A lower bound from overlapping impurity models for a 12-site piece of the square lattice in the attractive Hubbard model

The sites, with one orbital each, lie on a square grid:

 1   2   3   4
 5   6   7   8
 9  10  11  12

The 17 nearest-neighbour bonds are 1–2–3–4, 5–6–7–8, 9–10–11–12, 1–5, 2–6, 3–7, 4–8, 5–9, 6–10, 7–11 and 8–12. The Hamiltonian is H = −t Σ hᵢⱼ + U Σ nᵢ↑nᵢ↓, where hᵢⱼ = Σσ (c†ᵢσ cⱼσ + h.c.) hops along a bond. Here t = 1 and U = −2, so energies are in units of t.

We bound E₀, the lowest energy of this finite lattice model with 11 electrons, by writing H as small impurity models plus free electrons.

Bounds are rounded outwards (lower ones down, upper ones up). Gaps and their percentages come from the printed numbers.

The one-electron levels are ±3.032, ±2.032, ±1.618, ±0.796, ±0.618 and ±0.204, so 11 free electrons leave an open shell, with one in the orbital at −0.204. The best determinant found gives −21.409 and a Lanczos vector of spin 1/2 over 731,808 determinants gives E₀ ≤ −22.120. The difference, 0.711, serves as the correlation energy.

Let P be the spin-summed density matrix of free electrons at a temperature τ. For τ = 0.5, the best of seven tried for single sites, the chemical potential is −0.21 and the occupations, each rounded from its full value, are 1.99, 1.95, 1.89, 1.53, 1.39, 1.00, 0.61, 0.32, 0.24, 0.05, 0.02 and under 0.01. In P, site i is tied to just one other orbital, its bath fᵢ ∝ Σ Pᵢⱼcⱼ over j ≠ i. Since −2n↑n↓ = −(n − 1)² − (n − 1), we take from H, for each site, the two-orbital piece −(nᵢ − 1)² − vΣσ(c†ᵢσfᵢσ + h.c.) + a(nᵢ − 1) + b(Σσ f†ᵢσfᵢσ − 1), with fᵢ normalized. What remains has no interaction, and the lowest energies of all the parts add up to a lower bound, although the fᵢ overlap. A piece's lowest energy is taken over all electron numbers. Below, fᵢ is row i of 100P, rounded and without its smallest entries, for the first of the equivalent sites; v, a and b are tuned; and the slack is the piece's mean in the symmetry-averaged trial state less its bound.

sites | fᵢ ∝ | v | a | b | energy ≥ | slack
1, 4, 9, 12 | 49c₂ + 49c₅ − 16c₁₀ − 13c₇ + 9c₁₂ + 5c₆ − 4c₄ − 3c₁₁ + 2c₃ + 2c₉ | 0.44 | 0.14 | 0.11 | −1.5135 | 0.095
2, 3, 10, 11 | 49c₁ + 45c₃ + 36c₆ − 16c₉ − 13c₈ − 7c₁₁ + 5c₅ + 4c₇ − 3c₁₂ + 2c₄ | 0.39 | 0.2 | 0.18 | −1.4273 | 0.126
5, 8 | 49c₁ + 49c₉ + 34c₆ − 13c₃ − 13c₁₁ + 5c₂ + 5c₈ + 5c₁₀ | 0.45 | 0.11 | 0.1 | −1.5298 | 0.122
6, 7 | 39c₇ + 36c₂ + 36c₁₀ + 34c₅ − 13c₄ − 13c₁₂ + 5c₁ + 5c₉ + 4c₃ + 4c₁₁ | 0.33 | 0.18 | 0.15 | −1.3302 | 0.178

The 12 pieces add up to at least −17.4832. H's one-body matrix less theirs has eigenvalues e = −2.4256, −1.2706, −1.0407, −0.3299, −0.2905, −0.2904, −0.2889, −0.2843, −0.1967, 0.3056, 0.7268 and 1.7852, and the remainder is Σ e(n − 1) over those orbitals, plus (U/2)(11 − 12) = 1. With 11 electrons Σ e(n − 1) is at least −7.405, so E₀ ≥ 1 − 7.405 − 17.4832 = −23.8882. The 12 pieces' slacks add up to 1.484, which is 84% of the 1.7682 between this and the upper bound.

With P unrounded, τ sets how far the baths reach. A piece can also be a bond with its baths (orthogonalized to it and each other), any one-body terms and tuned shares of U. Each bound is found and verified in about 0.09 s for sites and 0.6 s for bonds, and gaps are shares of the correlation energy.

τ | neighbours' share of Σ Pᵢⱼ², i ≠ j | E₀ ≥ from 12 sites | gap | E₀ ≥ from 17 bonds | gap
0.1 | 78% | −24.168 | 288% | −23.453 | 187%
0.2 | 81% | −23.972 | 260% | −23.369 | 176%
0.3 | 86% | −23.882 | 248% | −23.285 | 164%
0.5 | 92% | −23.871 | 246% | −23.206 | 153%
0.7 | 95% | −24.011 | 266% | −23.209 | 153%
1 | 98% | −24.247 | 299% | −23.257 | 160%
2 | 99.6% | −24.526 | 338% | −23.385 | 178%

At τ = 0.5, the 34 connected triples with their baths (up to six orbitals, 47 s) give E₀ ≥ −22.734, a gap of 86%. Without baths, the bounds and gaps are −27.398 (742%) for sites, −26.283 (586%) for bonds, −25.097 (419%) for triples and −24.284 (304%) for connected sets of four. At best, −22.734 ≤ E₀ ≤ −22.120. At other U, the best of those temperatures give:

U | best determinant | E₀ ≤ | τ | E₀ ≥ from sites | gap | τ | E₀ ≥ from bonds | gap
−0.5 | −17.6478 | −17.6923 | 0.1 | −18.0685 | 845% | 0.1 | −17.9098 | 489%
−1 | −18.899 | −19.077 | 0.2 | −19.874 | 448% | 0.2 | −19.583 | 284%
−4 | −27.852 | −29.262 | 1 | −32.542 | 233% | 1 | −31.154 | 134%
−8 | −45.078 | −46.449 | 2 | −51.282 | 353% | 2 | −49.695 | 237%